Bending HeH₂³⁺

In shape I: Nuclei 1–3, of charges 1, 2, 1, are fixed in the xy plane with R₁₂ = 1.8, R₂₃ = 1.8 and an angle of 60° at 2, which the x axis bisects. The angle opens to 90° in II, 120° in III, 150° in IV and 170° in V. An electron in ℝ³ has H = −½Δ − Σ Zᵢ/rᵢ in atomic units, Zᵢ being the 3 charges and rᵢ its distances to them. How do I, II, III, IV and V rank by the ground energy E, and by E + U with the nuclear repulsion U?

Bounds are rounded outwards (lower ones down, upper ones up). Differences and the percentage come from the printed bounds.

First, each one's point group, its repulsion, and the upper bound from an atomic orbital exp(−Zᵢrᵢ) on the best site:
I (C₂v): U = 5/1.8 is in [2.777777, 2.777778]. Site 2 feels the potential 2/1.8 ≈ 1.11, and gives E ≤ −3.10.
II (C₂v): U = 4/1.8 + 1/√6.48 is in [2.615059, 2.615060]. Site 2 is as in I.
III (C₂v): U = 4/1.8 + 1/√9.72 is in [2.542972, 2.542973]. Site 2 is as in I.
IV (C₂v): U = 4/1.8 + 1/3.477333 is in [2.509798, 2.509799]. Site 2 is as in I.
V (C₂v): U = 4/1.8 + 1/3.586301 is in [2.501061, 2.501062]. Site 2 is as in I.

By Lieb's monotonicity theorem, E can't fall if none of the 3 distances shrinks.
E(I) ≤ E(II): going from one to the other stretches R₁₃ from 1.8 to 2.55.
E(II) ≤ E(III): going from one to the other stretches R₁₃ from 2.55 to 3.12.
E(III) ≤ E(IV): going from one to the other stretches R₁₃ from 3.12 to 3.48.
E(IV) ≤ E(V): going from one to the other stretches R₁₃ from 3.48 to 3.59.

Write E = −k²/2. Relative to −½Δ + k²/2, each k/rᵢ has the eigenvalue 1/n on the nth shell of Sturmians (hydrogen orbitals with exponent k) about its site. Raising these to 1/(N+1) past shell N can only strengthen the attraction, and dropping them only weaken it, so finite matrices enclose E (Birman–Schwinger). The table has these enclosures, and how many of the 10 pairs they order.
N | I | II | III | IV | V | by E | by E+U | time
2 | [−3.62, −2.50] | [−3.62, −2.44] | [−3.62, −2.41] | [−3.61, −2.39] | [−3.61, −2.39] | 0 | 0 | 30 ms
4 | [−3.26, −3.03] | [−3.24, −2.99] | [−3.23, −2.97] | [−3.22, −2.96] | [−3.22, −2.95] | 0 | 0 | 30 ms
6 | [−3.195, −3.107] | [−3.176, −3.084] | [−3.165, −3.071] | [−3.159, −3.063] | [−3.157, −3.061] | 0 | 4 | 70 ms
8 | [−3.178, −3.133] | [−3.158, −3.111] | [−3.146, −3.098] | [−3.140, −3.091] | [−3.138, −3.089] | 0 | 7 | 0.1 s
12 | [−3.167, −3.150] | [−3.147, −3.129] | [−3.135, −3.116] | [−3.128, −3.110] | [−3.126, −3.108] | 6 | 9 | 0.7 s

N = 12 leaves open IV/V in E + U. The ground state is invariant under its point group, and the same shells give a floor ρ under the second invariant level. So an invariant Gaussian trial function with variance σ² has Temple's E ≥ ⟨H⟩ − σ²/(ρ − ⟨H⟩).
IV: 142 functions (1.2 s) give E ≤ ⟨H⟩ ≤ −3.1209309 and σ² ≤ 0.000135; with ρ = −1.58, E(IV) ≥ −3.1209309 − 0.000135/1.5409309 ≥ −3.121019.
V: 142 functions (1.2 s) give E ≤ ⟨H⟩ ≤ −3.119021 and σ² ≤ 0.000159; with ρ = −1.55, E(V) ≥ −3.119021 − 0.000159/1.569021 ≥ −3.11913.

With the best bounds above, the differences in E are II − I in [0.003, 0.038], III − II in [0.000, 0.031] (0 by Lieb), IV − III in [0.000, 0.015] (0 by Lieb) and V − IV in [0.00180, 0.00200]. So I < II ≤ III ≤ IV < V. The widest enclosure is 62% of the least difference between I and V, 0.03087. The differences in E + U are IV − V in [0.00673, 0.00694], III − IV in [0.019, 0.034], II − III in [0.041, 0.073] and I − II in [0.124, 0.160]. So V < IV < III < II < I.